Bound states of a waveguide junction with four leads

· · · · A · B ·
· · C D E F G →
· H I J · ↓ · ·
← K L · · · · ·
· · ↓ · · · · ·

The lettered columns are 3, 2, 3, 2, 3 and 3 wide, and the rows, from the top, 3, 3, 3 and 2 high. Each arrow continues its row or column to infinity. With hard walls, bound the eigenvalues λₙ of −∇² below the continuum.

Bounds are rounded outwards (lower ones down, upper ones up). Gaps and binding energies come from the printed numbers.

The leads are 2 and 3 wide, so the continuum's edge is π²/9 = 1.096623. Hersch's method gives each shared border its own number p, and adds p∫ψ² over that border to the energy on one side and −p∫ψ² on the other, which changes nothing in total. Each piece then separates into intervals with these Robin coefficients at their ends (∞ at walls), and λ₁ is at least the lowest piece's level. The table gives each interval's two coefficients and its ground state, with rounded constants and coordinates measured within the piece, and adds up the exact levels, each rounded down.

piece | x ends: ground state | y ends: ground state | level ≥
A | (∞, ∞): sin(πx/2) | (−1.42, ∞): sinh(1.42(3−y)) | 2.467 − 2.015 = 0.452
B | (∞, ∞): sin(πx/3) | (−0.81, ∞): sinh(0.796(3−y)) | 1.096 − 0.635 = 0.461
C | (∞, −0.11): sin(0.708x) | (−0.38, ∞): sinh(0.219(3−y)) | 0.501 − 0.048 = 0.453
D | (0.11, 0.53): cos(0.398x − 0.27) | (0.02, ∞): sin(0.536(3−y)) | 0.158 + 0.287 = 0.445
E | (−0.53, 0.42): cosh(0.546(2−x) + 1.0) | (∞, 1.42): sin(0.865y) | −0.298 + 0.747 = 0.449
F | (−0.42, 0.44): sinh(0.418(3−x) + 1.8) | (0.81, ∞): sin(0.790(3−y)) | −0.175 + 0.623 = 0.448
G | (−0.44, 0.81): sinh(0.418(3−x) + 0.57) | (∞, 0.81): sin(0.790y) | −0.175 + 0.623 = 0.448
H | (∞, −0.3): sin(0.181x) | (0.24, ∞): sin(0.643(3−y)) | 0.032 + 0.413 = 0.445
I | (0.3, 0.12): cos(0.436x − 0.60) | (0.6, 0.38): cos(0.505y − 0.87) | 0.189 + 0.255 = 0.444
J | (−0.12, ∞): sin(0.434(3−x)) | (∞, −0.02): sin(0.511y) | 0.188 + 0.260 = 0.448
K | (1.42, −0.13): sin(0.321x + 0.22) | (∞, −0.24): sin(0.593y) | 0.103 + 0.351 = 0.454
L | (0.13, ∞): sin(0.860(2−x)) | (1.42, −0.6): sinh(0.541y + 0.40) | 0.740 − 0.294 = 0.446

The leads at K and L, with p = −1.42, have π²/4 − 1.42² ≥ 0.451 and the leads at F and G, with p = −0.81, have π²/9 − 0.81² ≥ 0.440. So λ₁ ≥ 0.440.

Cutting off a lead 1.5 widths down with a Robin wall of coefficient κ leaves a tail that costs at least its threshold minus κ². So λₙ is at least the smaller of that and the cut region's n-th level, which finite elements bound by Lehmann–Goerisch. The same functions, with tails that decay at the rate κ, give upper bounds. Binding is the edge minus the upper bound.

n | widest lead's κ | lower | upper | binding/edge | gap/binding
1 | 0.7593 | 0.519930 | 0.519937 | 52.6% | 0.0012%
2 | 0.582 | 0.757766 | 0.757778 | 30.9% | 0.0035%
3 | 0.5366 | 0.808553 | 0.808575 | 26.3% | 0.0076%
4 | 0.3083 | 1.00146 | 1.00150 | 8.67% | 0.042%

Neumann cuts at the arrows' tails (Robin ones in narrower leads) leave level 5 at or above 1.220, so exactly four levels lie below the edge. The maps give the trial probabilities in percent (uncertified), with the sign of ψ, or ± where both signs matter.

n = 1, with under 1% in the leads:
 ·  ·  · <1  · <1
 ·  9 21  1 <1 <1
11 29 22  ·  ·  ·
 4  3  ·  ·  ·  ·

n = 2, with 2% in the leads:
  ·   ·   ·  <1   ·  −1
  ·  −3 −19  −7  −9  −4
+22 +10  −5   ·   ·   ·
+12  +6   ·   ·   ·   ·

n = 3, with 10% in the leads:
  ·   ·   ·  <1   ·  +5
  ·  −1  −4  +3 +32 +31
 +5  ±2  −3   ·   ·   ·
 +3  +1   ·   ·   ·   ·

n = 4, with 24% in the leads:
  ·   ·   ·  <1   ·  +8
  ·  +1  ±2 −13 −18 +30
 −1  ±1  +1   ·   ·   ·
 −1  <1   ·   ·   ·   ·